Solvable potentials from below for a quadratic-plus-sextic potential on the line

(a) A particle on the line has H = −d²/dx² + V with V = x⁶/4 + x²/2 (ħ²/2m = 1). E₀ < E₁ < … are its levels among even states. Bound the first levels from below, each by its own solvable potential, and enclose the spacing E₁ − E₀.
(b) E₀ < E₁ < … are its levels among odd states. The rest is as in (a).

Bounds are rounded outwards (lower ones down, upper ones up). Percentages and bounds on E₁ − E₀ come from the rounded numbers as printed.

(a) By symmetry all formulas are written for x > 0.

By the min–max principle, V ≥ V₀ + C everywhere puts each level at least C above the matching level of V₀. The best V₀ can differ for each n.

Level n = 0. The harmonic potential V₀ = 9x²/16 has levels eₙ = (3/4)(4n + 1). Since
  V − V₀ + 1/54 = x⁶/4 − x²/16 + 1/54 = (x² − 1/3)²(x²/4 + 1/6) + x²/48 ≥ 0
min–max gives E₀ ≥ 3/4 − 1/54 = 79/108.

Level n = 1. The harmonic potential V₀ = 9x²/4 has levels eₙ = (3/2)(4n + 1). Since
  V − V₀ + 9/5 = x⁶/4 − 7x²/4 + 9/5 = (x² − 3/2)²(x²/4 + 67/96) + (5/96)(x² − 21/10)² ≥ 0
min–max gives E₁ ≥ 15/2 − 9/5 = 57/10.

Level n = 2. The harmonic potential V₀ = 4x² has levels eₙ = 2(4n + 1). Since
  V − V₀ + 41/8 = x⁶/4 − 7x²/2 + 41/8 = (1/4)x²(x² − 2)² + (x² − 9/4)² + 1/16 ≥ 0
min–max gives E₂ ≥ 18 − 41/8 = 103/8.

Upper bounds. The eigenvalues of H on any two-dimensional subspace, its Ritz values, lie above E₀ and E₁ in turn. Take φ = e^(−x²) and the orthogonal χ = (x² − 1/4)φ. Matrix elements are taken as (g, Hh) = ∫(g′h′ + Vgh). Averaging over the normalized φ², ⟨xⁿ⁺²⟩/⟨xⁿ⟩ = (n + 1)/4, so ⟨x²⟩ = 1/4, ⟨x⁴⟩ = 3/16, ⟨x⁶⟩ = 15/64, ⟨x⁸⟩ = 105/256 and ⟨x¹⁰⟩ = 945/1024. Then
  (φ, Hφ) = ⟨x⁶/4 + 9x²/2⟩ = 15/256 + 9/8 = 303/256
  (φ, Hχ) = ⟨x⁸/4 − x⁶/16 + 9x⁴/2 − 41x²/8⟩ = 105/1024 − 15/1024 + 27/32 − 41/32 = −179/512
  (χ, Hχ) = ⟨x¹⁰/4 − x⁸/8 + 289x⁶/64 − 41x⁴/4 + 201x²/32⟩ = 945/4096 − 105/2048 + 4335/4096 − 123/64 + 201/128 = 1815/2048
  ‖χ‖² = ⟨x⁴ − x²/2 + 1/16⟩ = 3/16 − 1/8 + 1/16 = 1/8
The Ritz values solve (E − 303/256)(E − 1815/256) = 32041/32768, so E₀ ≤ 1059/256 − √((189/64)² + 32041/32768) < 1.03 and E₁ ≤ 1059/256 + √((189/64)² + 32041/32768) < 7.26.

So 0.73 ≤ E₀ ≤ 1.03 and 5.70 ≤ E₁ ≤ 7.26, which gives 4.67 ≤ E₁ − E₀ ≤ 6.53. Numerically (not certified) the levels are 1.015, 7.047 and 16.200, so the lower bounds 0.73, 5.70 and 12.87 miss by 4.7%, 22% and 55% of the first spacing.

(b) Writing ψ = xf(|x|) makes f a radial function in 3 dimensions, with ∇²f = f″ + 2f′/x and weight x². Below, x stands for |x|.

Level n = 0. The harmonic potential V₀ = 16x²/9 has levels eₙ = (4/3)(4n + 3). Since
  V − V₀ + 9/8 = x⁶/4 − 23x²/18 + 9/8 = (x² − 4/3)²(x²/4 + 11/18) + (1/18)(x² − 5/6)² ≥ 0
min–max gives E₀ ≥ 4 − 9/8 = 23/8.

Level n = 1. The harmonic potential V₀ = 4x² has levels eₙ = 2(4n + 3). Since
  V − V₀ + 81/16 = x⁶/4 − 7x²/2 + 81/16 = (1/4)x²(x² − 2)² + (x² − 9/4)² ≥ 0
min–max gives E₁ ≥ 14 − 81/16 = 143/16.

Level n = 2. The harmonic potential V₀ = 4x² has levels eₙ = 2(4n + 3). Since
  V − V₀ + 41/8 = x⁶/4 − 7x²/2 + 41/8 = (1/4)x²(x² − 2)² + (x² − 9/4)² + 1/16 ≥ 0
min–max gives E₂ ≥ 22 − 41/8 = 135/8.

Upper bounds. Take φ = e^(−9x²/8) and the orthogonal χ = (x² − 2/3)φ. Averaging over the normalized φ², ⟨xⁿ⁺²⟩/⟨xⁿ⟩ = 2(n + 3)/9, so ⟨x²⟩ = 2/3, ⟨x⁴⟩ = 20/27, ⟨x⁶⟩ = 280/243, ⟨x⁸⟩ = 560/243 and ⟨x¹⁰⟩ = 12320/2187. Then
  (φ, Hφ) = ⟨x⁶/4 + 89x²/16⟩ = 70/243 + 89/24 = 7769/1944
  (φ, Hχ) = ⟨x⁸/4 − x⁶/6 + 89x⁴/16 − 197x²/24⟩ = 140/243 − 140/729 + 445/108 − 197/36 = −1411/1458
  (χ, Hχ) = ⟨x¹⁰/4 − x⁸/3 + 817x⁶/144 − 197x⁴/12 + 449x²/36⟩ = 3080/2187 − 560/729 + 28595/4374 − 985/81 + 449/54 = 2429/729
  ‖χ‖² = ⟨x⁴ − 4x²/3 + 4/9⟩ = 20/27 − 8/9 + 4/9 = 8/27
The Ritz values solve (E − 7769/1944)(E − 2429/216) = 1990921/629856, so E₀ ≤ 14815/1944 − √((3523/972)² + 1990921/629856) < 3.59 and E₁ ≤ 14815/1944 + √((3523/972)² + 1990921/629856) < 11.66.

So 2.87 ≤ E₀ ≤ 3.59 and 8.93 ≤ E₁ ≤ 11.66, which gives 5.34 ≤ E₁ − E₀ ≤ 8.79. Numerically (not certified) the levels are 3.559, 11.306 and 21.653, so the lower bounds 2.87, 8.93 and 16.87 miss by 8.9%, 31% and 62% of the first spacing.